Weighted cluster bounds for the Hubbard model on a chain with four-rings and three sites per cell at n = 1/2

Spin-½ electrons move on an infinite one-dimensional lattice with sites A, B and C in each cell. Each cell's bonds, with the far end's cell offset in brackets, are of three types:
  α: A–B
  β: B–C
  γ: A–B(1), B–A(1)
Coordination numbers are 3 for A, 4 for B, and 1 for C.

  H = −Σ_bonds t T_ij + Σ_sites U d_i,

with T_ij = Σ_σ (c†_iσ c_jσ + h.c.), n_i = n_i↑ + n_i↓ and d_i = n_i↑ n_i↓. Here t = 1 and U = 4. There are n = 1/2 electrons per site, or 3/2 per cell, and e is the ground-state energy per site. How well do clusters of 2 to 7 sites, and stars, bound e from below?

Bounds are rounded outwards (lower ones down, upper ones up), and levels are rounded down unless marked “about”. Unless stated otherwise, gaps and percentages come from the printed numbers.

Single bonds. Sharing each site's terms equally among its bonds writes H − μ Σ n_i, with μ = −1.8, as a sum of two-site operators h.
  α, 1 per cell (1 = A, 2 = B): h = −T_12 + (4/3) d_1 + d_2 + 0.6 n_1 + 0.45 n_2. With N = 0 to 4 electrons the lowest levels are 0, 0.525 − 0.025√1609 ≥ −0.4779, −0.4636, 1.7128 and 133/30.
  β, 1 per cell (1 = B, 2 = C): h = −T_12 + d_1 + 4 d_2 + 0.45 n_1 + 1.8 n_2. The levels are 0, 1.125 − 0.025√2329 ≥ −0.0815, 0.5191, 3.4811 and 9.5.
  γ, 2 per cell (1 = A, 2 = B): the same h as α.
A cell has ⟨Σ n_i⟩ = 1.5, so e ≥ [−0.4779 − 0.0815 + 2 × (−0.4779) − 1.8 × 1.5]/3 ≥ −1.4051.

Stars. Give each site its own terms, with μ = −0.4, and half of each of its bonds. Its neighbours then enter through a single orbital 2, with hopping ½√(Σt²).
  A: Σt² = 3 × 1², so h = −√0.75 T_12 + 4 d_1 + 0.4 n_1, with lowest levels 0, 0.2 − 0.1√79 ≥ −0.6889, −1.1530, 2.6 − 0.1√559 ≥ 0.2356 and 4.8 for N = 0 to 4.
  B: Σt² = 4 × 1², so h = −T_12 + 4 d_1 + 0.4 n_1, with lowest levels 0, 0.2 − 0.2√26 ≥ −0.8199, −1.3767, 2.6 − 0.2√146 ≥ 0.1833 and 4.8 for N = 0 to 4.
  C: Σt² = 1², so h = −0.5 T_12 + 4 d_1 + 0.4 n_1, with lowest levels 0, 0.2 − 0.1√29 ≥ −0.3386, −0.5702, 2.6 − 0.1√509 ≥ 0.3438 and 4.8 for N = 0 to 4.
So e ≥ [−1.1530 − 1.3767 − 0.5702 − 0.4 × 1.5]/3 = −1.2333.

Upper bounds come from trial states. Uncorrelated sites, filled at random so as to minimize just the on-site terms, have energy 0. A Hartree–Fock state (local spins up to 0.18, a net spin of 0.08 per site) gives e ≤ −0.8020. Matrix-product states of bond dimension 16, 40 and 100 give e ≤ −0.8497, −0.8633 and −0.8675. A gap is the distance from a lower bound to −0.8675, relative to the energy 0.8675 gained over the uncorrelated sites.

Anderson's clusters. Averaging a ground state over the lattice's symmetries keeps its energy and gives equivalent terms equal means. So if a cluster operator h has the same total coefficient, for each type of term, as one cell of H − μ Σ n_i, then 3e − 1.5μ = ⟨h⟩, which is at least the lowest level λ of h over all sectors of particle number and Sᶻ. Each bound has its own best μ, and a cluster's means refer to a mixture of the lowest states of h with the right density. Several clusters (I, II, …) may share h, and then their λ add. In equal sharing, each of them counts once for every symmetric copy that it has per cell. The table gives the lower bound on e when each total is shared equally, and when the shares are optimized. Sites are named by position, so B1 is site B of cell 1.
row | sites | shape | bonds | largest sector | equal weights | optimized | gap | seconds
(a) | A0 B0 C0; A0 B0 A1 | path; path | 1α 1β; 1α 1γ | 9 | −1.4577 | −1.3341 | 54% | 0.1
(b) | A0 B0 C0; A0 B1 C1 | path; path | 1α 1β; 1β 1γ | 9 | −1.3423 | −1.3423 | 55% | 0.1
(c) | A0 B0 C0 A1 | star | 1α 1β 1γ | 36 | −1.3328 | −1.2904 | 49% | 0.1
(d) | A0 B0 C0 A1 B1 | 4-ring, one dangling site | 2α 1β 2γ | 100 | −1.1223 | −1.1094 | 28% | 0.1
(e) | A0 A1 B1 C1 A2 | star | 1α 1β 2γ | 100 | −1.0901 | −1.0901 | 26% | <0.1
(f) | A0 B0 C0 A1 B1 C1 | 4-ring, two dangling sites | 2α 2β 2γ | 400 | −1.0931 | −1.0931 | 26% | <0.1
(g) | A0 B0 A1 B1 C1 A2 | 4-ring, two dangling sites | 2α 1β 3γ | 400 | −1.0699 | −1.0272 | 18% | 0.5
(h) | A0 B0 A1 B1 C1 A2 B2 | two 4-rings, one dangling site | 3α 1β 4γ | 1225 | −1.0134 | −0.9564 | 10% | 1
With equal weights (f) loses to some smaller cluster. At equal size, optimized (e) beats (d) despite having fewer bonds.

Number the sites as listed, from 1. Row (a) has bonds α 12, β 23 in I and α 12, γ 23 in II. Its optimized weights, at μ = −1.92, round to
  h on I = −0.38 T_12 − T_23 + 0.65 d_1 + 0.58 d_2 + 4 d_3 + 0.19 n_1 + 0.6 n_2 + 1.92 n_3.
  h on II = −0.62 T_12 − 2 T_23 − 0.04 d_1 + 3.39 d_3 + 3.42 d_2 + 0.6 n_1 + 1.13 n_3 + 1.32 n_2.
With 0, 1, 2, … electrons the lowest levels are about 0.00, −0.220, −0.220, 0.54, 1.58, 4.53, 10.65 on I; 0.00, −0.903, −0.902, −0.12, 0.88, 6.20, 12.87 on II. The proved minima give e ≥ [−0.2205 − 0.9032 − 1.92 × 1.5]/3 ≥ −1.3346. A separate certificate, not shown, has less rounded coefficients, and its own minima over all particle numbers give −1.3341.

Row (d) has bonds α 12 45, β 23, γ 15 24. Its optimized weights, at μ = −0.68, round to
  h = −0.49 T_12 − 0.51 T_45 − T_23 − 0.38 T_15 − 1.62 T_24 + 0.98 d_1 + 3.02 d_4 + 3.29 d_2 + 0.71 d_5 + 4 d_3 − 0.04 n_1 + 0.72 n_4 + 0.73 n_2 − 0.05 n_5 + 0.68 n_3.
The levels are about 0.00, −1.41, −2.308, −2.308, −2.13, −1.42, −0.33, 1.18, 4.84, 10.07, 16.08. The proved minimum gives e ≥ [−2.3080 − 0.68 × 1.5]/3 ≥ −1.1094.

Row (g) has bonds α 12 34, β 45, γ 14 23 46. Its optimized weights, at μ = −0.38, round to
  h = −0.47 T_12 − 0.53 T_34 − T_45 − 1.12 T_14 − 0.12 T_23 − 0.76 T_46 + 2.42 d_1 + 0.65 d_3 + 0.93 d_6 + 0.03 d_2 + 3.97 d_4 + 4 d_5 + 0.34 n_1 − 0.16 n_3 + 0.2 n_6 + 0.12 n_2 + 0.26 n_4 + 0.38 n_5.
The levels are about 0.00, −1.54, −2.469, −2.511, −2.513, −2.491, −2.03, −1.44, −0.43, 1.02, 3.99, 8.64, 14.28. The proved minimum gives e ≥ [−2.5127 − 0.38 × 1.5]/3 ≥ −1.0276. A separate certificate with less rounded coefficients gives −1.0272.

Row (h) has bonds α 12 34 67, β 45, γ 14 23 37 46. In its certificate, at μ = −0.55, h is the sum over rows of the coefficient times the average of the operators.
operators | equal share | mean at equal shares (uncertified) | optimized coefficient, rounded
T_ij on α bonds, total −1:
  T_12, T_67 | 2/3 | 0.24 | −0.39
  T_34 | 1/3 | 0.20 | −0.61
T_ij on γ bonds, total −2:
  T_14, T_46 | 1/2 | 1.00 | −1.19
  T_23, T_37 | 1/2 | 1.09 | −0.81
d_i on A, total 4:
  d_1, d_6 | 2/3 | 0.01 | 2
  d_3 | 1/3 | 0.07 | 2
d_i on B, total 4:
  d_2, d_7 | 2/3 | 0.02 | 0.17
  d_4 | 1/3 | 0.15 | 3.83
n_i on A, total 0.55:
  n_1, n_6 | 2/3 | 0.33 | 0.25
  n_3 | 1/3 | 0.66 | 0.3
n_i on B, total 0.55:
  n_2, n_7 | 2/3 | 0.54 | 0.32
  n_4 | 1/3 | 0.88 | 0.23
The terms that leave no choice add −T_45 + 4 d_5 + 0.55 n_5.
The levels are about 0.00, −1.22, −1.97, −2.046, −2.046, −2.013, −1.91, −1.42, −0.77, 0.25, 1.36, 2.95, 5.46, 9.85, 15.30. The proved minimum gives e ≥ [−2.0463 − 0.55 × 1.5]/3 = −0.9571. A separate certificate with less rounded coefficients gives −0.9564. Equal weights let ⟨n_4⟩ exceed ⟨n_2⟩ by 0.34, and the optimum brings both to about 0.66.

Reweighting (h) gains 0.0570, or 39% of its gap at equal weights. By the unrounded bounds of separate runs, reweighting only d_i gives 56% of that gain, only n_i gives 39% and only T_ij gives 3%. Reweighting all but d_i gives 55%, all but n_i gives 98% and all but T_ij gives 59%.

The gap 0.0889 of (h) splits among the terms of H by the difference of their uncertified means:
term | coefficient per site | mean in the bound | in the best trial state | part of the gap
T_ij on α bonds | −1/3 | 0.5746 | 0.7151 | −0.047
T_ij on β bonds | −1/3 | 0.8672 | 0.8533 | 0.005
T_ij on γ bonds | −2/3 | 0.8653 | 0.6715 | 0.129
d_i on A | 4/3 | 0.0234 | 0.0224 | −0.001
d_i on B | 4/3 | 0.0475 | 0.0500 | 0.003
d_i on C | 4/3 | 0.0050 | 0.0048 | −0.0003

Result: −0.9564 ≤ e ≤ −0.8675, a gap of 10%. The lower bound comes from the separate certificate for row (h). The best mean-field energy found, −0.8020, is too high by 0.0655 to 0.1544.